Three-index conditions on a few orbitals: ClPF, (5e, 5o)

The model geometry is Cs, with these bond lengths in Å: P–F 1.61; P–Cl 2.05. Angle: Cl–P–F 101°. H is the Coulomb Hamiltonian of 5 electrons in the 5 natural orbitals of a ²A″ CASSCF/cc-pVTZ solution, with 18 inner orbitals (14 a′, 4 a″) kept full. This finite model is defined by its integrals in double precision, and its lower bounds say nothing about the continuum.

Orbitals (Cs labels; main atomic weights; outer means beyond the valence shells):
1 (a′): σ(P–F); F 2p 74%, P 3p 19%
2 (a′): σ(P–Cl); Cl 3p 71%, P 3p 21%
3 (a″): P 3pπ
4 (a′): σ*(P–Cl); P 3p 39%, Cl 3p 22%, non-valence 20%
5 (a′): partly outer

The determinant Φ with occupations |22100⟩ and unpaired spins up lies at −899.7761 hartree. E is H's lowest doublet eigenvalue, in millihartree (mEh) from there, and −E will be called the correlation energy. On which orbitals must T1 and T2′ be imposed to mend the DQG lower bound?

Energy bounds are rounded outwards (lower ones down, upper ones up). The gaps and percentages that follow come from the printed numbers, and are rounded up where marked ≤.

⟨H⟩ is linear in the one- and two-electron density matrices (the moments), so its minimum under conditions that every state obeys is a lower bound, here certified in interval arithmetic. The minimizing moments are called the optimum. With annihilators a, occupations n = a†a and their total N, ⟨B†B⟩ ≥ 0 for any linear combination B of monomials aa (D), a†a† (Q) or a†a (G). For aaa (T1) or a†aa (T2), the three-electron terms cancel in ⟨B†B + BB†⟩ ≥ 0. T2′ is ⟨B†B + CC†⟩ ≥ 0, where C is of type a†aa and B adds single annihilators to it. With S_z = S = 1/2, the sum rules are ⟨X(N↑ − 3)⟩ = ⟨X(N↓ − 2)⟩ = ⟨XS₊⟩ = 0 for X = 1 or a†a.

Full CI (35 ²A″ functions) gives a state Ψ with the leading weights |22100⟩ 0.980, |20120⟩ 0.0077, |02102⟩ 0.0044, |02111⟩ 0.0032, |20111⟩ 0.0024, |02120⟩ 0.00065 and occupations 1.983, 1.978, 1.000, 0.023, 0.016. Ψ proves E ≤ −33.2294 and is numerically exact, so a lower bound's gap to that is its own slack. DQG gives E ≥ −33.3592 in 0.1 s, a gap of 0.1298 mEh, or 0.39% of the correlation energy.

Restricted to k orbitals, T1 and T2′ are matrices with one row for each operator, or C(2k,3) + 2k C(2k,2) + 2k rows. The DQG optimum, with (uncertified) occupations 1.983, 1.978, 1.000, 0.023, 0.016, violates them by over 10⁻⁵ on 6 of the 10 pairs, 10 of the 10 triples and 5 of the 5 quadruples of orbitals. An eigenvalue is the least value of a condition's mean square over B with coefficients of norm 1. Each line below adds the conditions on one of the most violated sets to DQG, or on all sets of a size at once, as separate matrices.
orbitals | rows | lowest eigenvalue | E ≥ | DQG gap closed
{4,5} | 32 | −0.00010 | −33.3580 | 0.9%
{3,5} | 32 | −0.00005 | −33.3587 | 0.4%
{2,4,5} | 116 | −0.00030 | −33.3299 | 23%
{1,4,5} | 116 | −0.00022 | −33.3195 | 31%
{1,2,5} | 116 | −0.00019 | −33.3380 | 16%
{1,2,4,5} | 288 | −0.00058 | −33.2307 | 99%
{2,3,4,5} | 288 | −0.00030 | −33.3203 | 30%
{1,3,4,5} | 288 | −0.00023 | −33.2994 | 46%
{1,2,3,5} | 288 | −0.00021 | −33.3225 | 28%
all pairs | 320 | – | −33.3573 | 1.5%
all triples | 1160 | – | −33.2968 | 48%
all quadruples | 1440 | – | −33.2302 | 99.4%

Now grow the best of those quadruples, 1 [σ(P–F)], 2 [σ(P–Cl)], 4 [σ*(P–Cl)] and 5 [partly outer], by adding each time the orbital that exposes the lowest eigenvalue. The DQG optimum violates T1 on the set. Take B₁ = a₄↑a₂↓a₂↑ and B₂ = a₅↑a₂↓a₁↑ (braces are anticommutators).
rounded mean of | Ψ | DQG
{B₁†, B₁} = n₂↑n₂↓n₄↑ + (1−n₂↑)(1−n₂↓)(1−n₄↑) = 1 − n₂↑ − n₂↓ − n₄↑ + n₂↑n₂↓ + n₂↑n₄↑ + n₂↓n₄↑ | 0.00375 | 0.00390
{B₂†, B₂} = n₁↑n₂↓n₅↑ + (1−n₁↑)(1−n₂↓)(1−n₅↑) | 0.00021 | 0.00006
{B₁†, B₂} = [n₂↓ + (1−n₂↓)]a†₂↑a†₄↑a₅↑a₁↑ = a†₂↑a†₄↑a₅↑a₁↑ | 0.00080 | 0.00091
In the last column the cross term's size exceeds the Cauchy–Schwarz limit √(0.00390×0.00006) = 0.00048. For B = B₁ − 3B₂, ⟨B†B + BB†⟩ = 0.00390 + 9×0.00006 − 6×0.00091 = −0.00102, against 0.00084 in Ψ.
The DQG optimum violates T2′ on the set. For B = a†₅↑a₅↓a₄↓, {B†, B} = n₄↓(1−n₅↑)n₅↓ + (1−n₄↓)n₅↑(1−n₅↓) = n₅↑ − n₄↓n₅↑ + n₄↓n₅↓ − n₅↑n₅↓ has the mean 0.00014 in Ψ, but −0.00009 in that optimum. With 288 rows on {1,2,4,5} (0.5 s), E ≥ −33.2307: 99% of the DQG gap is closed.

Orbital 3 exposes no eigenvalue below −10⁻⁵. With 580 rows on {1,2,3,4,5} (1 s), E ≥ −33.2295: 99.9% of the DQG gap is closed, and 0.0001 mEh (≤ 0.00031% of the correlation energy) is left.

Leaving one orbital out loses part of the full gain, from DQG to T1 and T2′ on all orbitals:
orbital | occupation in Ψ | E ≥ | share of the full gain lost
1 [σ(P–F)] | 1.983 | −33.3203 | 70%
2 [σ(P–Cl)] | 1.978 | −33.2994 | 54%
3 [P 3pπ] | 1.000 | −33.2307 | 0.9%
4 [σ*(P–Cl)] | 0.023 | −33.3225 | 72%
5 [partly outer] | 0.016 | −33.3275 | 76%

So 4 of the 5 orbitals, with 50% of the rows, bring 99.1% of what all 5 gain.